Uncertainty principles compared for a Coulomb potential with a 1/r⁶ core in three dimensions

(a) A particle in three dimensions has H = −∇² + V with V = 4/r⁶ − 12/r (ħ²/2m = 1). E₀ is its lowest energy with angular momentum ℓ = 3. Find which inequalities for the kinetic energy T bound E₀, and how well.
(b) As in (a), with V = 4/r⁶ − 20/r.
(c) As in (a), with V = 4/r⁶ − 36/r.

Bounds are rounded outwards (lower ones down, upper ones up). Gaps and percentages come from the rounded numbers as printed.

(a) Writing ψ = r³Yf(r), with Y a spherical harmonic, makes f a radial function in 9 dimensions, with ∇²f = f″ + 8f′/r and weight r⁸.

The radial field r^q has divergence (q + 8)r^(q − 1), so Cauchy–Schwarz gives 4T⟨r^(2q)⟩ ≥ (q + 8)²⟨r^(q − 1)⟩². The power means ⟨r^k⟩^(1/k) grow with k.

Hardy, q = −1. T ≥ (49/4)⟨1/r²⟩, so H ≥ U = −12/r + 49/(4r²) + 4/r⁶, and
  r⁶(U + 2512/867) = 2512r⁶/867 − 12r⁵ + 49r⁴/4 + 4 = (r − 17/8)²(2512r⁴/867 + 16r³/51 + r²/2 + 17r/24 + 289/384) + 14783/24576 ≥ 0
gives E₀ ≥ −2512/867 > −2.8974.

Coulomb, q = 0. With s = 1/⟨1/r⟩, T ≥ 16/s², while ⟨1/r⟩ = 1/s and ⟨1/r⁶⟩ ≥ 1/s⁶. So ⟨H⟩ ≥ F = −12/s + 16/s² + 4/s⁶, and
  s⁶(F + 9/4) = 9s⁶/4 − 12s⁵ + 16s⁴ + 4 = (9/4)s⁴(s − 8/3)² + 4 ≥ 0
gives E₀ ≥ −9/4 = −2.25.

Heisenberg, q = 1. With s = √⟨r²⟩, T ≥ 81/(4s²). But ⟨1/r⟩ ≥ 1/s points the wrong way for −12/r, so the minimum of −12/s + 81/(4s²) + 4/s⁶, about −1.775, is not shown to be a bound. Numerically it lies above E₀.

Upper bound. The mean energy of any trial state is at least E₀. Take f = φ = r^(6/5) e^(−9r/5), so that f′/φ = 6/(5r) − 9/5. Averaging over the normalized φ², ⟨rⁿ⁺¹⟩/⟨rⁿ⟩ = (5n + 57)/18, so ⟨1/r⁶⟩ = 6561/632996, ⟨1/r²⟩ = 81/611 and ⟨1/r⟩ = 9/26. Then
  kinetic = ⟨81/25 − 108/(25r) + 36/(25r²)⟩ = 81/25 − 486/325 + 2916/15275 = 5913/3055
  potential = ⟨−12/r + 4/r⁶⟩ = −54/13 + 6561/158249 = −650781/158249
and E₀ ≤ 5913/3055 − 650781/158249 < −2.1768.

So −2.2500 ≤ E₀ ≤ −2.1768, a gap of 3.4% of the binding energy. Numerically (uncertified) E₀ ≈ −2.18440. On the same scale the lower bounds −2.8974 and −2.2500 miss it by 33% and 3.0%, and the upper by 0.35%.

(b) Hardy, q = −1. T ≥ (49/4)⟨1/r²⟩, so H ≥ U = −20/r + 49/(4r²) + 4/r⁶, and
  r⁶(U + 6400/841) = 6400r⁶/841 − 20r⁵ + 49r⁴/4 + 4 = (r − 29/20)²(6400r⁴/841 + 60r³/29 + 9r²/4 + 87r/40 + 2523/1600) + 438157/640000 ≥ 0
gives E₀ ≥ −6400/841 > −7.610.

Coulomb, q = 0. With s = 1/⟨1/r⟩, T ≥ 16/s², while ⟨1/r⟩ = 1/s and ⟨1/r⁶⟩ ≥ 1/s⁶. So ⟨H⟩ ≥ F = −20/s + 16/s² + 4/s⁶, and
  s⁶(F + 5300/867) = 5300s⁶/867 − 20s⁵ + 16s⁴ + 4 = (s − 17/10)²(5300s⁴/867 + 40s³/51 + s² + 17s/15 + 289/300) + 36479/30000 ≥ 0
gives E₀ ≥ −5300/867 > −6.114.

Heisenberg, q = 1. With s = √⟨r²⟩, T ≥ 81/(4s²). But ⟨1/r⟩ ≥ 1/s points the wrong way for −20/r, so the minimum of −20/s + 81/(4s²) + 4/s⁶, about −4.886, is not shown to be a bound. Numerically it lies above E₀.

Upper bound. Take f = φ = r² e^(−3r), so that f′/φ = 2/r − 3. Averaging over the normalized φ², ⟨rⁿ⁺¹⟩/⟨rⁿ⟩ = (n + 13)/6, so ⟨1/r⁶⟩ = 27/385, ⟨1/r²⟩ = 3/11 and ⟨1/r⟩ = 1/2. Then
  kinetic = ⟨9 − 12/r + 4/r²⟩ = 9 − 6 + 12/11 = 45/11
  potential = ⟨−20/r + 4/r⁶⟩ = −10 + 108/385 = −3742/385
and E₀ ≤ 45/11 − 3742/385 = −197/35 < −5.628.

So −6.114 ≤ E₀ ≤ −5.628, a gap of 8.6% of the binding energy. Numerically (uncertified) E₀ ≈ −5.6596. On the same scale the lower bounds −7.610 and −6.114 miss it by 34% and 8.0%, and the upper by 0.56%.

(c) Hardy, q = −1. T ≥ (49/4)⟨1/r²⟩, so H ≥ U = −36/r + 49/(4r²) + 4/r⁶, and
  r⁶(U + 7450/363) = 7450r⁶/363 − 36r⁵ + 49r⁴/4 + 4 = (r − 11/10)²(7450r⁴/363 + 302r³/33 + 151r²/20 + 1661r/300 + 18271/6000) + 189209/600000 ≥ 0
gives E₀ ≥ −7450/363 > −20.524.

Coulomb, q = 0. With s = 1/⟨1/r⟩, T ≥ 16/s², while ⟨1/r⟩ = 1/s and ⟨1/r⁶⟩ ≥ 1/s⁶. So ⟨H⟩ ≥ F = −36/s + 16/s² + 4/s⁶, and
  s⁶(F + 475/27) = 475s⁶/27 − 36s⁵ + 16s⁴ + 4 = (s − 6/5)²(475s⁴/27 + 56s³/9 + 28s²/5 + 112s/25 + 336/125) + 404/3125 ≥ 0
gives E₀ ≥ −475/27 > −17.593.

Heisenberg, q = 1. With s = √⟨r²⟩, T ≥ 81/(4s²). But ⟨1/r⟩ ≥ 1/s points the wrong way for −36/r, so the minimum of −36/s + 81/(4s²) + 4/s⁶, about −14.90, is not shown to be a bound. Numerically it lies above E₀.

Upper bound. Take f = φ = r^(9/2) e^(−6r), so that f′/φ = 9/(2r) − 6. Averaging over the normalized φ², ⟨rⁿ⁺¹⟩/⟨rⁿ⟩ = (n + 18)/12, so ⟨1/r⁶⟩ = 2592/7735, ⟨1/r²⟩ = 9/17 and ⟨1/r⟩ = 12/17. Then
  kinetic = ⟨36 − 54/r + 81/(4r²)⟩ = 36 − 648/17 + 729/68 = 585/68
  potential = ⟨−36/r + 4/r⁶⟩ = −432/17 + 10368/7735 = −186192/7735
and E₀ ≤ 585/68 − 186192/7735 < −15.468.

So −17.593 ≤ E₀ ≤ −15.468, a gap of 14% of the binding energy. Numerically (uncertified) E₀ ≈ −15.5536. On the same scale the lower bounds −20.524 and −17.593 miss it by 32% and 13%, and the upper by 0.55%.